A ladder of bounds on the lowest ¹A′, ³A′ and ³A″ levels of He₂H³⁺ (triangle with sides R and 3R/2 at 60°, R = 1.25 bohr)

Two electrons move in the continuum around fixed nuclei: H is a distance R from He(1) and He(2) is 3R/2 from it, at an angle of 60°, where R = 1.25. In atomic units Ĥ = h₁ + h₂ + 1/r₁₂, with h = −∇²/2 − 1/r_H − 2/r_He(1) − 2/r_He(2). Energies omit the nuclear repulsion, 2/1.25 + 2/1.654 + 4/1.875 ≈ 4.943. The point group is Cs, with H at (0.90, 0, 0), He(1) at (0.03, −0.90, 0) and He(2) at (−0.49, 0.90, 0). In each of the sectors ¹A′ (totally symmetric), ³A′ and ³A″ (transforming like z), the levels are E₀ ≤ E₁ ≤ …, with each multiplet counted once. Enclose E₀.

Bounds are rounded outwards (lower ones and ρ down, upper ones up). Percentage gaps come from the printed numbers.

The simplest bound unites the centres. With the hydrogen-like g_A = −∇²/2 − 5/r_A, h = (1/5)g_H + (2/5)g_He(1) + (2/5)g_He(2), so dropping the repulsion and filling each g's shells gives at least −25 for singlets (1s²) and −15.625 for triplets (1s 2s). The states of h below −0.61 are counted by the eigenvalues above 1 of its Birman–Schwinger kernel. Expanding that in 1950 Sturmians, with a bound on the rest, shows that eigenvalue number 30 is at most 0.963, so there are only 29: 19×a′ + 10×a″. Gaussian orbitals |i⟩ approximate those, and 8×a′ + 3×a″ more allow for correlation. Bounds on their residuals prove h ≥ Σ eᵢ|i⟩⟨i| − 0.61(1 − P), where P projects on all 40. These are the main ones used below, with their radius about the centre of charge, their mean inverse distance from each kind of centre (which shows where they sit) and their e:

orbital | √⟨r²⟩ | ⟨1/r_H⟩ | ⟨1/r_He(1)⟩ | ⟨1/r_He(2)⟩ | e
1a′ | 1.07 | 0.91 | 1.48 | 0.98 | −4.098
2a′ | 1.27 | 0.67 | 1.11 | 1.63 | −3.468
3a′ | 1.48 | 1.26 | 0.83 | 0.65 | −2.414
1a″ | 1.72 | 0.64 | 0.66 | 0.61 | −2.024
4a′ | 2.0 | 0.60 | 0.72 | 0.68 | −1.697
2a″ | 2.4 | 0.47 | 0.52 | 0.54 | −1.362
3a″ | 2.6 | 0.47 | 0.44 | 0.42 | −1.213

¹A′ has 27·28/2 (a′⊗a′) + 13·14/2 (a″⊗a″) = 469 configurations. ³A′ has 27·26/2 (a′⊗a′) + 13·12/2 (a″⊗a″) = 429 configurations. ³A″ has 27·13 (a′⊗a″) = 351 configurations. Without repulsion a configuration has its bare energy, the sum of its e. A state with an electron outside P is only known to lie above −4.098 − 0.61 = −4.708, a ceiling on every bound from these orbitals. Bazley's projection restores part of the repulsion: by Cauchy–Schwarz, 1/r₁₂ is at least the operator that is (Q r₁₂ Q)⁻¹ on a set Q of configurations and 0 elsewhere, so that replacement lowers every level.

Alone in Q, a configuration is lifted by 1/⟨r₁₂⟩, which is less than its true ⟨1/r₁₂⟩, while the others stay at their bare energies. The lowest few are:

sector | configuration | bare | ⟨r₁₂⟩ | bare + 1/⟨r₁₂⟩ | ⟨1/r₁₂⟩
¹A′ | (1a′)² | −4.098 − 4.098 = −8.196 | 1.345 | −7.45 | 1.00
¹A′ | 1a′ 2a′ | −4.098 − 3.468 = −7.566 | 1.161 | −6.70 | 1.20
¹A′ | (2a′)² | −3.468 − 3.468 = −6.936 | 1.508 | −6.27 | 1.00
¹A′ | 1a′ 3a′ | −4.098 − 2.414 = −6.512 | 1.541 | −5.86 | 0.863
³A′ | 1a′ 2a′ | −4.098 − 3.468 = −7.566 | 1.934 | −7.05 | 0.575
³A′ | 1a′ 3a′ | −4.098 − 2.414 = −6.512 | 1.834 | −5.97 | 0.628
³A′ | 2a′ 3a′ | −3.468 − 2.414 = −5.882 | 1.932 | −5.36 | 0.594
³A′ | 1a′ 4a′ | −4.098 − 1.697 = −5.795 | 2.063 | −5.31 | 0.585
³A″ | 1a′ 1a″ | −4.098 − 2.024 = −6.122 | 1.984 | −5.62 | 0.586
³A″ | 2a′ 1a″ | −3.468 − 2.024 = −5.492 | 2.016 | −5.00 | 0.577
³A″ | 1a′ 2a″ | −4.098 − 1.362 = −5.460 | 2.427 | −5.05 | 0.489
³A″ | 1a′ 3a″ | −4.098 − 1.213 = −5.311 | 2.669 | −4.94 | 0.434

With Q made of all configurations of the lowest orbitals (20 s in all), each sector's first two levels are bounded as follows:

orbitals | size of Q in ¹A′ | E₀ ≥ | E₁ ≥ | size of Q in ³A′ | E₀ ≥ | E₁ ≥ | size of Q in ³A″ | E₀ ≥ | E₁ ≥
1 | 1 | −7.566 | −7.453 | 0 | −7.566 | −6.512 | 0 | −6.122 | −5.492
2 | 3 | −7.431 | −6.673 | 1 | −7.049 | −6.512 | 0 | −6.122 | −5.492
3 | 6 | −7.425 | −6.666 | 3 | −7.049 | −5.967 | 0 | −6.122 | −5.492
4 | 7 | −7.422 | −6.665 | 3 | −7.049 | −5.967 | 3 | −5.618 | −5.460
6 | 16 | −7.405 | −6.648 | 10 | −7.033 | −5.959 | 5 | −5.612 | −5.460
9 | 31 | −7.403 | −6.627 | 22 | −7.029 | −5.953 | 14 | −5.606 | −5.311
13 | 55 | −7.401 | −6.626 | 42 | −7.029 | −5.945 | 36 | −5.595 | −5.064
29 | 245 | −7.395 | −6.615 | 216 | −7.024 | −5.939 | 190 | −5.590 | −5.055
34 | 355 | −7.378 | −6.590 | 321 | −7.014 | −5.930 | 240 | −5.586 | −5.054
40 | 469 | −7.365 | −6.550 | 429 | −7.009 | −5.918 | 351 | −5.574 | −5.046

For a normalized ψ of K symmetrized correlated Gaussians, λ = ⟨Ĥ⟩ is an upper bound and r = (Ĥ − λ)ψ is the residual. If λ < ρ ≤ E₁, then (Ĥ − E₀)(Ĥ − ρ) ≥ 0, which gives Temple's E₀ ≥ λ − ‖r‖²/(ρ − λ). Even with half its kinetic energy, h is certified to stay above −6.3. So with T the electrons' kinetic energy and any s > 0, Ĥ + c ≥ (T + s)/2 for c = 12.6 + s/2. Dividing the product by Ĥ + c discounts the residual's short wavelengths, and gives the weighted bound E₀ ≥ λ − μ(ρ + c)/(ρ − λ) for a certified μ ≥ 2⟨r|(T + s)⁻¹|r⟩. Both norms are rounded up far enough to cover the rounding of λ.

¹A′ has ρ = −6.55, s = 2 and c = 13.6:

K | λ | ‖r‖² | μ | Temple's bound | weighted bound | seconds
4 | −7.191 | 7.50 | 0.265 | −18.9 | −10.106 | 0.1
8 | −7.284 | 5.11 | 0.106 | −14.25 | −8.303 | 0.2
16 | −7.321 | 3.71 | 0.0327 | −12.14 | −7.621 | 0.5
32 | −7.3335 | 2.02 | 0.00743 | −9.92 | −7.4004 | 1.2
64 | −7.3360 | 0.881 | 0.00117 | −8.46 | −7.3465 | 2.9
128 | −7.33642 | 0.366 | 0.000126 | −7.802 | −7.33755 | 8.7
256 | −7.336465 | 0.136 | 1.84×10⁻⁵ | −7.510 | −7.336630 | 29

In the last row ρ − λ = 0.786465, so the weighted bound subtracts 1.84×10⁻⁵·7.05/0.786465 ≤ 0.000165.

³A′ has ρ = −5.918, s = 2 and c = 13.6:

K | λ | ‖r‖² | μ | Temple's bound | weighted bound | seconds
4 | −6.901 | 7.94 | 0.183 | −14.98 | −8.332 | 0.09
8 | −6.968 | 5.42 | 0.0578 | −12.13 | −7.391 | 0.2
16 | −6.990 | 3.42 | 0.0181 | −10.19 | −7.120 | 0.4
32 | −6.9972 | 1.61 | 0.00386 | −8.49 | −7.0247 | 1.3
64 | −6.99872 | 0.790 | 0.000547 | −7.730 | −7.00261 | 3.4
128 | −6.998904 | 0.277 | 6.30×10⁻⁵ | −7.256 | −6.999352 | 10
256 | −6.9989248 | 0.124 | 8.57×10⁻⁶ | −7.114 | −6.9989858 | 33

In the last row ρ − λ = 1.0809248, so the weighted bound subtracts 8.57×10⁻⁶·7.682/1.0809248 ≤ 0.0000610.

³A″ has ρ = −5.046, s = 2 and c = 13.6:

K | λ | ‖r‖² | μ | Temple's bound | weighted bound | seconds
4 | −5.482 | 3.76 | 0.140 | −14.11 | −8.229 | 0.1
8 | −5.536 | 2.54 | 0.0471 | −10.72 | −6.359 | 0.3
16 | −5.556 | 1.60 | 0.0148 | −8.70 | −5.805 | 0.7
32 | −5.5621 | 0.858 | 0.00377 | −7.23 | −5.6246 | 1.7
64 | −5.5634 | 0.491 | 0.000969 | −6.513 | −5.5795 | 4.3
128 | −5.56379 | 0.195 | 0.000242 | −5.941 | −5.56779 | 13
256 | −5.563872 | 0.0959 | 4.64×10⁻⁵ | −5.750 | −5.564639 | 46

In the last row ρ − λ = 0.517872, so the weighted bound subtracts 4.64×10⁻⁵·8.554/0.517872 ≤ 0.000767.

Here are the lower bounds together. In brackets is each one's gap to the best upper bound, relative to the ionization energy (the ion's ground energy, from a separate trial function, less this level's upper bound: −4.095 + 7.336 = 3.241 for ¹A′, −4.095 + 6.998 = 2.903 for ³A′, −4.095 + 5.563 = 1.468 for ³A″).

method | ¹A′ | ³A′ | ³A″
united centres | −25 (545%) | −15.625 (297%) | −15.625 (685%)
bare | −8.196 (27%) | −7.566 (20%) | −6.122 (38%)
Bazley, one configuration | −7.566 (7.1%) | −7.049 (1.7%) | −5.618 (3.7%)
Bazley, 40 orbitals | −7.365 (0.88%) | −7.009 (0.35%) | −5.574 (0.69%)
Temple | −7.510 (5.4%) | −7.114 (4.0%) | −5.750 (13%)
weighted | −7.336630 (0.0051%) | −6.9989858 (0.0021%) | −5.564639 (0.052%)
E₀ ∈ | [−7.336630, −7.336465] | [−6.9989858, −6.9989248] | [−5.564639, −5.563872]

³A′ − ¹A′ is in [0.3374792, 0.3377052], and the first row whose bound on ³A′ proves that order is "Bazley, one configuration". ³A″ − ¹A′ is in [1.771826, 1.772758], and the first row whose bound on ³A″ proves that order is "bare". Adding at least 4.942 for the centres puts ¹A′ above −2.395, at least 1.605 above separated ground-state He⁺ + He⁺ + H⁺ (−2 − 2 = −4). Adding at least 4.942 for the centres puts ³A′ above −2.057, at least 1.943 above separated ground-state He⁺ + He⁺ + H⁺. The lowest triplet is ³A′, as the same methods give ³A″ ≥ −5.564639. The last trial functions have these means, which are not bounds (Σ runs over the electrons, and equivalent centres are averaged):

state | kinetic energy | r₁₂ | 1/r₁₂ | Σ1/r_H | Σ1/r_He(1) | Σ1/r_He(2)
¹A′ | 3.362 | 1.67 | 0.740 | 1.729 | 2.590 | 2.265
³A′ | 4.350 | 2.01 | 0.549 | 1.550 | 2.575 | 2.599
³A″ | 2.644 | 2.20 | 0.524 | 1.489 | 2.041 | 1.580